Boundary terms in a cluster bound for the t–J–V model on a chain with pentagons, hexagons and four sites per cell at n = 3/4

Spin-½ electrons move on an infinite one-dimensional lattice with sites A, B, C and D in each cell, and the operators c are projected so that no site is doubly occupied. Each cell's bonds, with the far end's cell offset in brackets, are of five types:
  α: A–B
  β: B–D, C–B(1)
  γ: C–D
  δ: A–A(1)
  ζ: D–C(1)
Each site has three bonds.

  H = Σ_bonds [−t T_ij + V n_i n_j + J(S_i·S_j − (1/4) n_i n_j)],

with T_ij = Σ_σ (c†_iσ c_jσ + h.c.), n_i = n_i↑ + n_i↓ and S_i the spin at i. Here t = 1, V = 1 and J = 0.2. There are n = 3/4 electrons per site, or 3 per cell, and e is the ground-state energy per site.

Take the cluster C0 A1 B1 C1 D1 A2 C2, with sites numbered 1 to 7 in that order. Sites are named by position, so B1 is site B of cell 1. Which equalities between the means of equivalent operators raise its lower bound on e most, once the weights of H's own terms are optimized?

Bounds are rounded outwards (lower ones down, upper ones up). Gaps and percentages come from the printed numbers.

Averaging a ground state over the lattice's symmetries keeps its energy and gives equivalent terms equal means. The equivalent sites are C ~ D. So if a cluster operator h has the same total coefficient, for each type of term, as one cell of H − μ Σ n_i, then 4e − 3μ = ⟨h⟩, which is at least the lowest level λ of h over all sectors of particle number and Sᶻ. Each bound has its own best μ, and a cluster's means refer to a mixture of the lowest states of h with the right density. The cluster has the bonds α 23, β 13 35, γ 45, δ 26, ζ 57. Equal weights give
  h = −(T_13 + T_23 + T_26 + T_35 + T_45 + T_57) + 0.2(S_1·S_3 + S_2·S_3 + S_2·S_6 + S_3·S_5 + S_4·S_5 + S_5·S_7) + 0.95(n_1 n_3 + n_2 n_3 + n_2 n_6 + n_3 n_5 + n_4 n_5 + n_5 n_7) − μ[0.5(n_1 + n_2 + n_4 + n_5 + n_6 + n_7) + n_3],
and e ≥ −0.2670 at μ ≈ 5.08. The largest sector has 210 states. Some of the means that should agree are (uncertified)
  T_13 0.107, T_35 0.355;
  S_1·S_3 −0.611, S_3·S_5 −0.009;
  n_1 n_3 0.859, n_3 n_5 0.199;
  n_2 0.399, n_6 0.807;
  n_1 0.973, n_4 0.893, n_5 0.265, n_7 0.893.
The optimized weights, at μ = 4.6, round to
  h = −T_23 − 0.31 T_13 − 1.69 T_35 − T_45 − T_26 − T_57 + 0.2 S_2·S_3 + 0.02 S_1·S_3 + 0.38 S_3·S_5 + 0.2 S_4·S_5 + 0.2 S_2·S_6 + 0.2 S_5·S_7 + 0.95 n_2 n_3 + 1.64 n_1 n_3 + 0.26 n_3 n_5 + 0.95 n_4 n_5 + 0.95 n_2 n_6 + 0.95 n_5 n_7 − 2.99 n_2 − 1.61 n_6 − 4.6 n_3 − 1.51 n_1 − 1.57 n_4 − 4.55 n_5 − 1.57 n_7.
With 0, 1, 2, … electrons the lowest levels are about 0.00, −6.62, −10.59, −12.89, −13.71, −13.811, −13.812, −13.22. The proved minimum gives e ≥ [−13.8117 + 4.6 × 3]/4 ≥ −0.0030. A separate certificate, not shown, has less rounded coefficients, and its own minimum over all particle numbers gives −0.0028.

Upper bounds come from trial states. Uncorrelated sites, filled at random, have energy 513/640. A Fermi sea with one fixed spin direction on each site (a net spin of 0.38 per site) gives e ≤ 0.2142. Matrix-product states of bond dimension 16, 40 and 100 give e ≤ 0.1755, 0.1551 and 0.1411. A gap is the distance from a lower bound to 0.1411, relative to the energy 513/640 − 0.1411 ≈ 0.6605 gained over the uncorrelated sites.

If operators F and G are equivalent in the lattice, a multiple of F − G may be added to h, and the best one forces ⟨F⟩ = ⟨G⟩. We write S_ij = ½ c†_i σ c_j + h.c. (σ being the Pauli matrices). For the five types of operator whose means disagree most, among simple ones on up to three orbitals, imposing just the most violated relation gives
  T_47 − T_14, with mean 0.575: e ≥ 0.0036;
  n_6 T_47 − n_2 T_14, with mean 0.402: e ≥ 0.0028;
  S_1·S_4 − S_4·S_7, with mean 0.236: e ≥ −0.0014;
  T_25 − T_46, with mean 0.216: e ≥ −0.0001;
  n_4 T_25 − n_5 T_46, with mean 0.210: e ≥ 0.0002.
Each step below makes such trials and keeps the best, reoptimizing all coefficients. An arrow is a translation, and ~ another symmetry.
step | F | G | their sites | ⟨F⟩, ⟨G⟩ before | both after | lower bound | its rise as a share of the starting gap
1 | T_47 | T_14 | C1 C2 → C0 C1 | 0.409, −0.166 | 0.129 | 0.0036 | 4.4%
2 | n_4 T_25 | n_5 T_46 | C1 A1 D1 ~ D1 C1 A2 | 0.104, −0.192 | 0.070 | 0.0082 | 3.2%
3 | S_3·S_25 | S_3·S_12 | B1 A1 D1 ~ B1 C0 A1 | −0.127, −0.211 | −0.137 | 0.0123 | 2.8%
4 | S_2·S_4 | S_6·S_7 | A1 C1 → A2 C2 | 0.076, −0.028 | 0.041 | 0.0132 | 0.6%
5 | n_4 T_56 | n_5 T_24 | C1 D1 A2 ~ D1 A1 C1 | −0.011, −0.103 | −0.042 | 0.0139 | 0.5%
6 | S_2·S_13 | S_2·S_35 | A1 C0 B1 ~ A1 B1 D1 | −0.023, −0.062 | −0.051 | 0.0144 | 0.3%
7 | S_1·S_4 | S_4·S_7 | C0 C1 → C1 C2 | 0.098, 0.022 | 0.032 | 0.0148 | 0.3%
8 | S_1·S_24 | S_4·S_67 | C0 A1 C1 → C1 A2 C2 | 0.023, −0.004 | 0.012 | 0.0150 | 0.1%
9 | n_1 n_2 n_4 | n_4 n_6 n_7 | C0 A1 C1 → C1 A2 C2 | 0.373, 0.352 | 0.363 | 0.0157 | 0.5%
10 | n_2 S_4·S_6 | n_6 S_2·S_5 | A1 C1 A2 ~ A2 A1 D1 | 0.006, −0.014 | −0.011 | 0.0158 | 0.1%
11 | S_4·S_56 | S_5·S_24 | C1 D1 A2 ~ D1 A1 C1 | −0.001, −0.022 | −0.012 | 0.0162 | 0.3%
12 | n_1 T_24 | n_4 T_67 | C0 A1 C1 → C1 A2 C2 | −0.035, −0.074 | −0.041 | 0.0163 | 0.1%
13 | S_6·S_24 | S_2·S_56 | A2 A1 C1 ~ A1 D1 A2 | −0.001, −0.023 | −0.019 | 0.0168 | 0.3%
14 | n_3 T_12 | n_3 T_25 | B1 C0 A1 ~ B1 A1 D1 | 0.047, 0.018 | 0.019 | 0.0170 | 0.1%
15 | n_7 T_46 | n_4 T_12 | C2 C1 A2 → C1 C0 A1 | 0.060, 0.033 | 0.040 | 0.0173 | 0.2%

At step 3 the largest mismatch, 0.110 between n_3 T_12 and n_3 T_25, would have gained 0.0007, against 0.0041 for the one kept.

Optimizing the weights of H's terms imposes 7 relations and gives −0.0028. Whole families add to that:
family | more relations | lower bound | share of that gap closed
+ n_k T_ij | 15 | 0.0123 | 10%
+ S_k·S_ij | 15 | 0.0105 | 9.2%
+ T_ij | 5 | 0.0092 | 8.3%
+ n_k S_i·S_j | 15 | 0.0024 | 3.6%
+ n_i n_j | 5 | 0.0018 | 3.2%
+ n_k n_i n_j | 4 | 0.0011 | 2.7%
+ S_i·S_j | 5 | −0.0002 | 1.8%
+ the families on up to two orbitals together | 15 | 0.0146 | 12%
+ the families on up to three orbitals together | 64 | 0.0203 | 16%
The single families' largest mismatches at the optimized weights are n_6 T_47 0.281 against n_2 T_14 −0.121; S_6·S_24 0.077 against S_2·S_56 −0.045; T_47 0.409 against T_14 −0.166; n_2 S_1·S_4 0.021 against n_6 S_4·S_7 −0.111; n_1 n_4 0.548 against n_4 n_7 0.502; n_2 n_3 n_5 0.348 against n_1 n_2 n_3 0.320; S_1·S_4 0.025 against S_4·S_7 −0.211.
The last row took 4 s from a warm start, and the 15 chosen relations reach 87% of its gain over their starting point.

The gap 0.1208 of the best bound splits among the terms of H by the difference of their uncertified means:
term | coefficient per site | mean in the bound | in the best trial state | part of the gap
T_ij on α bonds | −0.25 | 0.3988 | 0.4373 | −0.0096
n_i n_j on α bonds | 0.2375 | 0.4595 | 0.4751 | 0.0037
T_ij on β bonds | −0.5 | 0.3573 | 0.4135 | −0.0281
S_i·S_j on β bonds | 0.1 | −0.1928 | −0.0490 | 0.0144
n_i n_j on β bonds | 0.475 | 0.5906 | 0.4923 | −0.0467
T_ij on γ bonds | −0.25 | 0.4084 | 0.3303 | 0.0195
S_i·S_j on γ bonds | 0.05 | −0.1335 | −0.0694 | 0.0032
n_i n_j on γ bonds | 0.2375 | 0.5738 | 0.5647 | −0.0022
T_ij on δ bonds | −0.25 | 0.7081 | 0.3473 | 0.0902
n_i n_j on δ bonds | 0.2375 | 0.2780 | 0.5344 | 0.0609
T_ij on ζ bonds | −0.25 | 0.4095 | 0.3143 | 0.0238
S_i·S_j on ζ bonds | 0.05 | −0.1878 | −0.3217 | −0.0067
Three smaller terms, not listed, make up −0.0017. These approximate parts add up to 0.1207.

Result: 0.0203 ≤ e ≤ 0.1411, a gap of 18%. The lower bound comes from adding the families on up to three orbitals together, by a separate certificate that is not shown. The best mean-field energy found, 0.2142, is too high by 0.0731 to 0.1939.